A donor in a parabolic dot and a tilted magnetic field

The dot has frequency 1 along an axis at sin²θ = 0.64 to z, and 0.5 across it, and B = 1 lies along z. In effective atomic units and without spin, H = ½(p + A)² + 0.365x² + 0.125y² + 0.26z² + 0.36xz − 1/r, with A = (−½y, ½x, 0). Enclose E, the lowest level with even parity under inversion, in the 3D continuum.

Bounds, including intermediate ones, are rounded outwards (lower ones down, upper ones up). Gaps and percentages come from the printed numbers.

Expanded, H = H₀ − 1/r with H₀ = ½p² + 0.49x² + 0.25y² + 0.26z² + 0.36xz + ½L_z. Its normal modes have Ω⁶ − 2.5Ω⁴ + 1.0825Ω² − 0.0625 = 0, or Ω = 0.2611, 0.6829 and 1.402. So its spectrum in the sector starts at E₀ ≈ 1.173.

By the diamagnetic inequality, 0.345(p + A)² − 1/r ≥ −0.5/0.69. The rest of H is at least 0.589, so E ≥ −0.136. Giving 0.245p² to the attraction puts its level n = 1 at −0.5/0.49. Then H₀ − 0.245p² has Ω⁶ − 1.52Ω⁴ + 0.30031Ω² − 0.00016269 = 0, or Ω = 0.023307, 0.48245 and 1.1343, so it's at least 0.820. Together, E ≥ −0.201. From above, the trial function e^(−λr) with nℓ, m = 1s, 0 has ⟨H⟩ = 0.5λ² − λ + 1/λ², and λ = 1.5 gives E ≤ 0.070.

To prove E ≥ ε, show that H − ε has no negative eigenvalue. For a share t of the kinetic energy, write H − ε = [t(p² + λ²)/2 − 1/r] + W. The bracket is diagonal in the Sturmians, which are Coulomb functions with the common exponent λ and ⟨1/r⟩ = 1. Its entries are tλn − 1, with n = radial nodes + ℓ + 1, so only the first few are negative. If W ≥ 0, then W ≥ WP(PWP)⁻¹PW for any projector P (Aronszajn), and with P on a few Sturmians that leaves a finite matrix. For one function φ, with w = ⟨s, Wφ⟩ on each Sturmian s, the determinant changes sign, so that one negative eigenvalue is lifted, if ⟨φ, Wφ⟩ + Σw²/(tλn − 1) < 0. Sturmians left out of a table have w = 0.

Take t = 0.442, λ = 2 and ε = −0.018. Then H₀ − 0.221p² has Ω⁶ − 1.616Ω⁴ + 0.352961Ω² − 0.00132757 = 0, or Ω = 0.061872, 0.50561 and 1.1647, so it's at least 0.86609. That is at least ε + tλ²/2 = 0.866, so W ≥ 0. For the single Sturmian φ with nℓ, m = 1s, 0, which L_z annihilates,
  Wφ = [1.116/r − 1.982 + 0.49x² + 0.25y² + 0.26z² + 0.36xz]φ.
The table has each operator's element between s and φ at λ = 1. By scaling, w is their sum with the weights −1.982/2 = −0.991, 0.49/2³ = 0.06125, 0.25/2³ = 0.03125, 0.26/2³ = 0.0325 and 0.36/2³ = 0.045, plus 1.116 for s = φ.
s (nℓ, m) | overlap | x² | y² | z² | xz | w | tλn − 1 | w²/(tλn − 1)
1s, 0 | 1 | 1 | 1 | 1 | 0 | 0.2500 | −0.116 | −0.5388
2s, 0 | −√2/2 | −3√2/2 | −3√2/2 | −3√2/2 | 0 | 0.4356 | 0.768 | 0.2471
3s, 0 | 0 | √3 | √3 | √3 | 0 | 0.2165 | 1.652 | 0.02837
3d, 2 | 0 | 3/2 | −3/2 | 0 | 0 | 0.04500 | 1.652 | 0.0012
3d, 1 | 0 | 0 | 0 | 0 | −3/2 | −0.06750 | 1.652 | 0.002758
3d, 0 | 0 | −√6/2 | −√6/2 | √6 | 0 | −0.03368 | 1.652 | 6.9e-4
3d, −1 | 0 | 0 | 0 | 0 | 3/2 | 0.06750 | 1.652 | 0.002758
3d, −2 | 0 | 3/2 | −3/2 | 0 | 0 | 0.04500 | 1.652 | 0.0012
4s, 0 | 0 | −1/2 | −1/2 | −1/2 | 0 | −0.06250 | 2.536 | 0.0015
4d, 2 | 0 | −√6/4 | √6/4 | 0 | 0 | −0.01837 | 2.536 | 1.3e-4
4d, 1 | 0 | 0 | 0 | 0 | √6/4 | 0.02756 | 2.536 | 3.0e-4
4d, 0 | 0 | 1/2 | 1/2 | −1 | 0 | 0.01375 | 2.536 | 7.5e-5
4d, −1 | 0 | 0 | 0 | 0 | −√6/4 | −0.02756 | 2.536 | 3.0e-4
4d, −2 | 0 | −√6/4 | √6/4 | 0 | 0 | −0.01837 | 2.536 | 1.3e-4
The last column and ⟨φ, Wφ⟩ = 0.2500 add up to −0.0023 < 0. That lifts the bracket's only negative entry, so E ≥ −0.018.

Now P takes all Sturmians with n ≤ N. The upper bound is Rayleigh–Ritz's in the same shells, with its own λ, and both are checked in interval arithmetic.
N | functions | λ | t | lower | upper | gap/binding | seconds, given λ
1 | 1 | 1.9 | 0.473 | −0.017 | 0.070 | 0.074 | 0.04
2 | 2 | 2.5 | 0.3127 | −0.0098 | 0.019 | 0.024 | 0.04
3 | 8 | 2 | 0.438 | −0.0072 | 0.0020 | 0.0078 | 0.05
5 | 29 | 3 | 0.2294 | −0.00558 | −0.00510 | 4.1e-4 | 0.1
7 | 72 | 3 | 0.2293 | −0.005458 | −0.005419 | 3.3e-5 | 0.3
10 | 190 | 3 | 0.2293 | −0.00543429 | −0.00543338 | 7.7e-7 | 1
With E₀ ≈ 1.172994085, the binding energy obeys 1.17842746 ≤ E₀ − E ≤ 1.17842838, and relative gaps use its lower end. The earlier lower bounds fall short of the best upper one by 11% (diamagnetic inequality), 17% (shared kinetic energy) and 1.1% (one-function projection). For a host like InAs (mass 0.023, permittivity 15) the energy unit is 2.78 meV, so this level lies about 3.28 meV below E₀ at 0.553 T.

Perturbation theory from −1/2 adds 1 at first order, and −43/12 (ℓ = 0) and −61/120 (ℓ = 2) at second order. Its total, −3.59, is below the best lower bound by 304% of the binding energy.

Keeping only the lowest angular momenta, at N = 7 and the same λ, with t searched afresh:
max ℓ | its weight in ψ at N = 10 (uncertified) | lower | upper
0 | 0.9930 | −0.0072 | 0.009
2 | 0.0069 | −0.005491 | −0.00512
4 | 9.3e-5 | −0.005459 | −0.005413

The best Ritz function's moments (uncertified), with the first trial's in brackets, are ⟨1/r⟩ ≈ 1.44 (1.50), ⟨x²⟩ ≈ 0.342 (0.444), ⟨y²⟩ ≈ 0.407 (0.444), ⟨z²⟩ ≈ 0.410 (0.444), ⟨xz⟩ ≈ −0.0509 (0) and ⟨L_z⟩ ≈ −0.00489 (0).

Varying a factor on the confining frequencies:
factor | E₀ | binding at least | at most
0.3 | 0.6441 | 0.9366 | 0.9367
0.7 | 0.9242 | 1.0757 | 1.0758
1 | 1.173 | 1.1784 | 1.1785
1.4 | 1.531 | 1.3089 | 1.3091

The sector's lowest level of H + gz² is concave in g, and its slope is the mean ⟨z²⟩. So the chords between lower bounds at ±g and E ≤ −0.00543338 enclose that mean.
g | lower at g | lower at −g | mean ≥ | ≤
0.04 | 0.01059927 | −0.02223068 | 0.400 | 0.420
0.004 | −0.00379862 | −0.00707743 | 0.4086 | 0.4111
0.0004 | −0.00527022 | −0.00559835 | 0.4079 | 0.4125